Zero-point energy of ²⁴Mg²⁰⁸Pb from local energies

The ³Σ⁻ state of ²⁴Mg²⁰⁸Pb, not rotating and with electron spin ignored, is modelled in cm⁻¹ on the whole line by

H = −2.007 d²/dx² + V, V = 5010y² + 900y³ + 200y⁴, y = 1 − e⁻ˣ < 1.

Here x = 1.6(r − 2.823) for a bond length r in Å, and the reduced mass 21.505 u gives the kinetic coefficient K = 2.007. V was fitted to CCSD(T)/def2-TZVPP energies from 2.53 to 3.39 Å (rms error 0.8 cm⁻¹ about its unrounded minimum) and made to keep a single well outside that range; the rounded numbers define H.

Enclose the lowest eigenvalue E₀, and test the spectroscopic formulas for ²⁴Mg²⁰⁸Pb against it. All claims are about this model, not about experiment.

Bounds, including any figure marked "at least", are rounded outwards (lower ones down, upper ones up). Slacks and percentages come from the printed numbers.

Expanding, V = 5010(x² − 0.8204x³ + 0.3538x⁴ + …). Perturbation theory then gives levels Y₀₀ + ωₑ(v + ½) − ωₑxₑ(v + ½)², with ωₑ = 2√(2.007·5010) = 200.549944, ωₑxₑ = 1.467451 and Dunham's constant Y₀₀ = −0.029190.

A Morse curve D(y − η)² has levels (2v + 1)√(KD)(1 − η) − K(v + ½)². With D = 4009 and η = −0.0033, V minus that curve is about −0.04366 − 26.46y + 1001y² + 900y³ + 200y⁴, which is at least −0.217 (lowest at y = 0.013). So

E₀ ≥ √(2.007·4009)·1.0033 − 2.007/4 − 0.217 ≥ 89.27.

For A = d/dx + W(y), H = K A†A + U with U = V − KW² + K(1 − y)dW/dy, so E₀ ≥ min U. A linear W repeats the Morse comparison. A term wy² in W would cancel the 900y³ at w ≈ 4.49, and keeps U bounded below for |w| < √(200/2.007) = 9.98. Take

W = −0.41013 + 49.926y + 4.482y²,
U ≈ 99.8639 − 0.01947y − 3.271y² + 1.794y³ + 159.7y⁴.

U has minima 99.8472 at y = −0.104 and 99.8470 at y = 0.099, so E₀ ≥ 99.846. That removes 99.7% of the Morse bound's slack. It is still 0.033 under the best upper bound below, 99.8791376. In an uncertified grid solution the discarded K⟨A†A⟩ accounts for 3.0×10⁻⁵ cm⁻¹, and the rest is the mean of U above the bound.

From above, take φ = exp(−49.63x − 50e⁻ˣ). Integrating by parts, 100⟨yⁿ⁺¹⟩ = (0.74 − n)⟨yⁿ⟩ + n⟨yⁿ⁻¹⟩, so ⟨y⟩ = 0.007400, ⟨y²⟩ = 0.009980760, ⟨y³⟩ = 2.224×10⁻⁵ and ⟨y⁴⟩ = 0.0002989. The kinetic energy is 2.007·49.63/2, and

E₀ ≤ ⟨H⟩ ≈ 49.80371 + 50.00361 + 0.02002 + 0.05978, at most 99.8872.

The local energy Hφ/φ ≈ 100.075 − 26.09y − 7.5y² + 900y³ + 200y⁴ has variance σ² = 4.8886. Also V ≥ 4030(y + 0.01)² − 2.1, which puts E₁ above 265.8. Temple's inequality, E₀ ≥ ⟨H⟩ − σ²/(E₁ − ⟨H⟩), then lowers ⟨H⟩ by 4.8886/(265.8 − 99.8872) ≈ 0.02946, to E₀ ≥ 99.8576.

Now multiply φ by a polynomial F(y). Any positive ψ gives Barta's bound E₀ ≥ min Hψ/ψ, which is the factorization with W = −ψ′/ψ; a linear program chooses F for it. Temple's bound uses the F of lowest energy (Ritz's). Each slack is the distance below 99.8791376, relative to the anharmonic shift |E₀ − ωₑ/2| = 0.396.

degree ≤ | Barta | slack | Temple | slack | Ritz (upper) | time
0 | −8547.09 | 2180000% | 99.8576 | 5.4% | 99.8872 | 300 ms
2 | −4763.57 | 1230000% | 99.859 | 5.1% | 99.8867 | 400 ms
4 | −2231.58 | 589000% | 99.879066 | 0.018% | 99.879151 | 500 ms
6 | −616.36 | 181000% | 99.8791371 | 0.00013% | 99.8791377 | 800 ms
8 | 97.47 | 608% | 99.8791375 | 2.5×10⁻⁵% | 99.8791376 | 1.4 s

Barta's certificate for degree ≤ 6 is F = 1 + 5.705y + 13.99y² + 17.7y³ + 12.088y⁴ + 4.219y⁵ + 0.595y⁶. Its local energy dips to −611.979 at y = −3.286, −612.794 at y = −1.806, −616.358 at y = −0.989 and −612.822 at y = −0.384, while φ has an rms width of 0.10 in y. Sturm's theorem shows that neither F nor (H + 616.36)(Fφ)/φ has a root with y ≤ 1.

No Barta bound in the table passes Temple's for φ alone. For ²⁴Mg²⁰⁸Pb the best enclosure is 99.8791375 ≤ E₀ ≤ 99.8791376 cm⁻¹. Hence ωₑ/2 = 100.275 is too high by at least 0.39, ωₑ/2 − ωₑxₑ/4 = 99.9081 is too high by at least 0.028 and ωₑ/2 − ωₑxₑ/4 + Y₀₀ = 99.878919 is too low by at least 0.00021.

Gaps and ratios use the printed bounds unless stated. Intermediate decimals and uncertified values are each rounded from full precision. The final lower bound is the table's at degree 8, and the worked certificates are lower rungs.